Bounds on the spin states of two spin-1/2 ions joined by a ligand at 95°

The cluster has four orbitals and six electrons, with model parameters in eV:
- ions A and B: orbital d₁ at ε = −2; U = 5
- ligand L: orbitals x and y at ε = −6; U = 3, J = 0.6
Each atom has Σ εᵢnᵢ + U Σ nᵢ↑nᵢ↓, plus Kanamori's (U − 5J/2)nᵢnⱼ − 2J Sᵢ·Sⱼ + J(c†ᵢ↑c†ᵢ↓cⱼ↓cⱼ↑ + h.c.) for each pair of its orbitals. The hopping −t Σσ (c†ᵢσ cⱼσ + h.c.) has t = 0.59 for A(d₁)–L(x); t = −0.59 for B(d₁)–L(x); t = 0.54 for A(d₁)–L(y) and B(d₁)–L(y).

E(S) is this finite model's lowest energy with total spin S, measured from −16 eV, the rounded minimum without hopping. Which spin is lowest, and how much of the Hilbert space does a proof need?

Bounds are rounded outwards (lower ones down, upper ones up, after a tiny safety margin that can shift even round values). Differences and percentages come from the printed numbers, and those marked ≤ are rounded up.

Write n(s) for an atom with n electrons and spin s. The atomic multiplets used below are
- A and B: 0(0) at 0; 1(1/2) at −2; 2(0) at 1
- L: 2(1) at −10.8; 2(0) at −9.6 and −8.4; 3(1/2) at −12; 4(0) at −12

Sort the states of spin S into classes by the multiplet on each atom, merging classes that differ by a symmetry of the bond pattern. If a state's parts have lengths xₖ, then ⟨H⟩ ≥ Σ fₖxₖ² − 2Σ τₖₗxₖxₗ, where fₖ is class k's atomic energy and τₖₗ, for l < k, is the norm of the hopping between two classes. So this comparison matrix's lowest eigenvalue bounds E(S) from below. The matrix has five classes for S = 0 and three classes for S = 1.

class | A L B | f | τ to earlier rows, S = 0 | τ to earlier rows, S = 1 | x² at the bound, S = 1 | true weight
1 | 1(1/2) 4(0) 1(1/2) | 0 | – | – | 0.889 | 0.889
2 | 2(0) 3(1/2) 1(1/2) | 3 | 1.13 to 1 | 1.13 to 1 | 0.109 | 0.109
3 | 2(0) 4(0) 0(0) | 5 | 1.13 to 2 | no such state | – | –
4 | 2(0) 2(1) 2(0) | 7.2 | no such state | 1.13 to 2 | 0.002 | 0.002
5 | 2(0) 2(0) 2(0) | 8.4 | 1.13 to 2 | no such state | – | –
6 | 2(0) 2(0) 2(0) | 9.6 | 1.13 to 2 | no such state | – | –

With their entries unrounded, the matrices' lowest eigenvalues are at least −0.43678 and −0.39636. Next, keep all states below a cut in f. Alone they give an upper bound. Keeping their coupling to the rest, whose own block is replaced by floors from its comparison matrix, gives a lower bound. For S = 1 the cuts keep 1 and 5 of 6 states. The last row is a verified diagonalization, and the others took 0.05 s in all.

method | E(0) | E(1)
classes by charge alone | ≥ −0.4225 | ≥ −0.3964
classes by multiplet | ≥ −0.4368 | ≥ −0.3964
cut at 1 eV | [−0.437, 0.001] | [−0.397, 0.001]
cut at 6 eV | [−0.3943, −0.3788] | [−0.3963, −0.3786]
all states | [−0.39421, −0.39420] | [−0.39622, −0.39621]

For S = 1 the multiplet bound misses the last row's upper end by 0.00015 eV, or 0.038% of |E(1)|, which measures the gain from hopping. Making the true state's couplings between classes all negative changes nothing, so the slack comes from its parts not attaining the norms and floors. Finer classes needn't help: for S = 0, splitting the charge classes by multiplet lowers the bound. The ground state is a triplet, and the singlet is 2.00 to 2.02 meV higher. Given its upper bound, the rows down to the cut at 6 eV already exclude the other spin shown. Comparing the bounds by multiplet with each other would wrongly favour S = 0.

With every hopping scaled, the bound by multiplet and a numerical eigenvector give these brackets.

factor | E(0) | E(1) | width/|E(1)|
0.25 | [−0.02672, −0.02650] | [−0.02652, −0.02651] | ≤0.04%
0.5 | [−0.1076, −0.1043] | [−0.10451, −0.10449] | ≤0.02%
1.5 | [−0.985, −0.821] | [−0.82938, −0.82889] | 0.059%
2 | [−1.712, −1.344] | [−1.3603, −1.3591] | 0.088%